Can HeH₄⁵⁺ as a trigonal bipyramid hold together at any size?

Nuclei 1–3 (charge 1) are at height z = 0, 0.6a from the z axis, at azimuths 0°, 120° and 240°; nucleus 4 (charge 1) is at (0,0,a); nucleus 5 (charge 2) is at (0,0,−a). They are held fixed. An electron in ℝ³, at distances r₁, …, r₅ from them, has H = −½Δ − 1/r₁ − 1/r₂ − 1/r₃ − 1/r₄ − 2/r₅ in atomic units. Does its ground energy E(a), plus the nuclear repulsion, ever fall below He⁺'s −2? If the charges are multiplied by t, below which t* does some size fall under the scaled atom's −2t²?

Bounds are rounded outwards (lower ones down, upper ones up), with coefficients of −1/a² rounded up and sizes after "up to" rounded down. The gap comes from the printed bounds.

The point group C₃v makes the sites within {1–3} equivalent. The repulsion is u/a with u = 3/1.04 + 9/1.17 + 2/2, which with exact distances is between 11.6 and 11.7. So HeH₄⁵⁺ can be bound only where B = a(−2 − E) exceeds u.

Large a. For any vector field F, ‖∇ψ + Fψ‖² ≥ 0 shows that E is above the least value of W = potential + ½div F − ½F². Take F radial, of size Z(1 − r²/(0.51a)²), within 0.51a of each nucleus Z, and zero elsewhere. There the other charges Z′, at distances xa, attract by at most Φ/a + Gr/a², with Φ = Σ Z′/x and G = Σ Z′/(x(x − 0.51)). So W ≥ −Z²/2 − Φ/a − Gr/a² + (Z²r²/2 − 2Zr)/(0.51a)². Minimizing over r leaves −Z²/2 − Φ/a − (2 + 0.2601G/Z)²/(0.5202a²). Outside, W is harmonic, and it jumps up on leaving a sphere, so it is no lower. With exact distances and Φ and G rounded up, E is above the least of these:
site 1: Φ = 2/1.04 + 3/1.17 ≈ 4.5 and G = 2/(1.04×0.529) + 3/(1.17×0.656) ≈ 7.56, giving −0.5 − 4.5/a − 30.3/a²;
site 4: Φ = 3/1.17 + 2/2 ≈ 3.58 and G = 3/(1.17×0.656) + 2/(2×1.49) ≈ 4.6, giving −0.5 − 3.58/a − 19.7/a²;
site 5: Φ = 3/1.17 + 1/2 ≈ 3.08 and G = 3/(1.17×0.656) + 1/(2×1.49) ≈ 4.26, giving −2 − 3.08/a − 12.6/a².

Small a. E rises with a (Lieb–Simon) from the united atom's −18, so B ≤ u up to a = 11.6/16 ≥ 0.72. Birman–Schwinger floors carry that on. They keep 2 shells of Sturmians a site, and overstate the attraction by giving all later shells the next one's strength, 1/3:
E(0.72) ≥ −7.09 covers a ≤ 11.6/5.09, so up to 2.2.
E(2.2) ≥ −5.56 covers a ≤ 11.6/3.56, so up to 3.2.
From 3.2 on, the large-a formula gives B ≤ 9.2 ≤ 11.6. So no size of this HeH₄⁵⁺ is bound. With 1 shell the steps only get to 1.9. It takes 2 steps with 2 shells (20 ms) and 2 steps with 3 shells (30 ms).

Charges times t, at size a/t, have t² times the energy and t³ times the repulsion, so t* = sup B/u. (Below it the cluster beats one atom and bare nuclei, though it may still break up in other ways.) The floors below use 14 shells, or where starred Neumann bracketing with a sphere around each nucleus. Between rows E rises, and a²E lies above its chord, being a minimum of functions linear in a. That gives a ceiling on B throughout the stretch from the row before. The last column, from Gaussians, is uncertified.
a | E ≥ | B ≤ | B ≤, throughout | B ≈
0.25 | −11.94 | 2.49 | 2.99 | 2.48
0.5 | −8.525 | 3.27 | 3.27 | 3.26
0.75 | −6.689 | 3.52 | 3.52 | 3.51
1 | −5.550 | 3.55 | 3.58 | 3.55
1.25 | −4.787 | 3.49 | 3.56 | 3.48
1.5 | −4.256 | 3.39 | 3.49 | 3.37
2 | −3.616 | 3.24 | 3.40 | 3.20
2.5 | −3.279 | 3.20 | 3.28 | 3.13
3 | −3.074 | 3.23 | 3.26 | 3.10
4 | −2.841 | 3.37 | 3.46 | 3.08
5 | −2.718 | 3.59 | 3.63 | 3.08
6 | −2.650 | 3.90 | 3.91 | 3.08
7.5 | −2.589* | 4.42 | 4.44 | 3.07
10 | −2.413* | 4.13 | 4.64 | 3.07
Beyond 10, the large-a formula gives B ≤ 4.34. At a = 1 a Sturmian trial function has E ≤ −5.544, so B reaches 3.54. The ceiling 4.64 comes from 7.5 ≤ a ≤ 10, where B is really about 3.07, so most of the slack there is in the floors. So 3.54/11.7 ≤ t* ≤ 4.64/11.6, or t* is in [0.302, 0.400], a gap of 32% of the lower end.